Bounds from closed walks for the Hubbard model on the honeycomb lattice at n = 1

Spin-½ electrons move on an infinite two-dimensional lattice with sites A and B in each cell. Each cell's bonds, with the far end's cell offset in brackets, are A–B, B–A(1,0), B–A(0,1). Each site has three bonds.

  H = −Σ_bonds t T_ij + Σ_sites U d_i,

with T_ij = Σ_σ (c†_iσ c_jσ + h.c.), n_i = n_i↑ + n_i↓ and d_i = n_i↑ n_i↓. Here t = 1 and U = 10. There is n = 1 electron per site, and e is the ground-state energy per site. What do closed walks prove about e and ⟨d⟩?

Bounds are rounded outwards (lower ones down, upper ones up). Gaps come from the printed bounds, as does the percentage after “at least”, which is rounded down.

The Langer–Mattis bound. The lattice is bipartite, with A on one side and B on the other, so averaging over particle–hole conjugation makes every ⟨n_iσ⟩ = ½. Then b_iσ = (2n_i,−σ − 1)c_iσ has {b, b†} = 1 and ⟨{c, b†}⟩ = 0, so c and b obey Pauli's principle as two orbitals would. Since d = (c†b + b†c)/4 + n_σ/2, H is quadratic in them apart from U/4 per site, and a level ε of the hopping matrix gives the block [[ε, 1.25], [1.25, 0]] for each spin. Filling the negative levels gives
  e ≥ 2.5 − avg √(ε² + 6.25),
where avg is the mean over that matrix's spectrum. The Fermi sea in a staggered magnetic field ±Δ has ⟨d_i⟩ = ¼ − m_i², m_i being its staggered shift of ⟨n_i↑⟩. With |U|m² ≥ 2Δm − Δ²/|U|,
  e ≤ 2.5 + Δ²/10 − avg √(ε² + Δ²).

At wave vector k the levels solve ε² − 3 − 2 cos k₁ − 2 cos k₂ − 2 cos(k₁ − k₂) = 0. Let w count the walks of j steps to each site. Then Σw², averaged over the start, is M_2j = avg ε^2j.
  From A (and likewise B), by j:
    1: 1 on B(−1,0), B(0,−1), B. Σw² = 3.
    2: 3 on A; 1 on A(−1,0), A(−1,1), A(0,−1), A(0,1), A(1,−1), A(1,0). Σw² = 15.
    3: 5 on B(−1,0), B(0,−1), B; 2 on B(−1,−1), B(−1,1), B(1,−1); 1 on B(−2,0), B(−2,1), B(0,−2), B(0,1), B(1,−2), B(1,0). Σw² = 93.
    4: 15 on A; 8 on A(−1,0), A(−1,1), A(0,−1), A(0,1), A(1,−1), A(1,0); 2 on A(−2,1), A(−1,−1), A(−1,2), A(1,−2), A(1,1), A(2,−1); 1 on A(−2,0), A(−2,2), A(0,−2), A(0,2), A(2,−2), A(2,0). Σw² = 639.
    5: 31 on 3 sites; 18 on 3 sites; 11 on 6 sites; 3 on 6 sites; 2 on 3 sites; 1 on 6 sites. Σw² = 4653.
    6: 93 on A; 60 on 6 sites; 24 on 6 sites; 15 on 6 sites; 3 on 12 sites; 1 on 6 sites. Σw² = 35169.
So M_2 = 3, M_4 = 15, M_6 = 93, M_8 = 639, M_10 = 4653 and M_12 = 35169.

In x = ε², the square root has negative even derivatives and positive odd ones. So Gauss's quadrature overestimates its mean, and Radau's, with an extra node at x = 0, underestimates it.
  One Gauss node, at M_2: e ≥ 2.5 − √(3 + 6.25) ≥ −0.5414.
  One Radau node, at M_4/M_2 = 5 with weight M_2²/M_4 = 0.6, and Δ = 4.7: 2.5 + 2.209 − (0.4) × 4.7 − (0.6)√(5 + 22.09) gives e ≤ −0.2938.
More nodes are zeros of the orthogonal polynomials P_(j+1) = εP_j − a_j P_(j−1), with a_j = 3, 2, 3, 5/3, 44/15, 393/220. Each sum is of weight × square root, and its bound is certified from unrounded values.
  Gauss, to M_6: x² − 8x + 9 = 0 at 1.35425 and 6.64575; 0.68898 × 2.75758 + 0.31102 × 3.59107 ≈ 3.01681, so e ≥ −0.5169.
  Radau, to M_8, Δ = 4.7: 3x² − 29x + 52 = 0 at 2.37818 and 7.28849; 0.19231 × 4.70000 + 0.58792 × 4.94653 + 0.21977 × 5.42019 ≈ 5.00322, so e ≤ −0.2942.
  Gauss, to M_10: 5x³ − 63x² + 204x − 132 = 0 at 0.85976, 3.93308 and 7.80715; 0.49109 × 2.66641 + 0.36018 × 3.19109 + 0.14873 × 3.74929 ≈ 3.01645, so e ≥ −0.5165.
  Radau, to M_12, Δ = 4.7: 44x³ − 633x² + 2555x − 2524 = 0 at 1.46616, 4.84523 and 8.07498; 0.10381 × 4.70000 + 0.50615 × 4.85347 + 0.27609 × 5.18992 + 0.11395 × 5.49227 ≈ 5.00322, so e ≤ −0.2942.
Walks of 16, 24 or 32 steps give −0.5165 ≤ e ≤ −0.2942, in <0.1 s. By Radau's rule the lower formula is at most −0.5164.

Anderson's bound instead spreads one cell of H − μN over equivalent terms of an operator h on the sites A01 B01 A02 B10 A11 B11, numbered from 1, and takes its lowest level over all particle numbers. Sites are named by position, so B10 is site B of cell (1,0). The best weights, at μ = 5.35, round to
  h = −1.94(T_12 + T_23 + T_45 + T_56)/4 − 1.06 T_25 + 1.44(d_1 + d_3 + d_4 + d_6)/4 + 18.56(d_2 + d_5)/2 − 1.18(n_1 + n_3 + n_4 + n_6)/4 − 9.52(n_2 + n_5)/2.
With 0, 1, 2, … electrons the lowest levels are about 0.00, −5.90, −10.19, −10.65, −11.10, −11.34, −11.593, −11.568, −11.556, −11.34, −11.11, −7.06, −1.40. The proved minimum gives e ≥ [−11.5930 + 5.35 × 2]/2 = −0.4465.
Below, U varies, and the best bounds' gap is relative to |upper bound|.
U | Langer–Mattis | cluster | upper bound | gap
2.5 | −1.0958 | −1.2000 | −0.9504 | 15%
5 | −0.8135 | −0.8315 | −0.5580 | 46%
10 | −0.5165 | −0.4465 | −0.2942 | 52%
20 | −0.2866 | −0.2153 | −0.1491 | 44%
40 | −0.1482 | −0.1043 | −0.0748 | 39%
The cluster is better at U = 10, 20 and 40. At large U the two formulas tend to −6/|U| and −3/|U|.

At U = 10, a matrix-product state of bond dimension 120 on independent strips improves the upper bound to −0.3244, so at least 13% of the gap between the two 32-step bounds lies on the upper side. Thus −0.4465 ≤ e ≤ −0.3244. The lower bound comes from the cluster, as worked above. Since e is concave in U with slope ⟨d⟩, the chord to U = 20 gives ⟨d⟩ ≥ (−0.2153 + 0.3244)/10 ≥ 0.010, and that to U = 5 gives ⟨d⟩ ≤ (−0.3244 + 0.8135)/5 ≤ 0.098. Uncertified, the lower formula's slope is 0.040, and the best trial state has 0.030.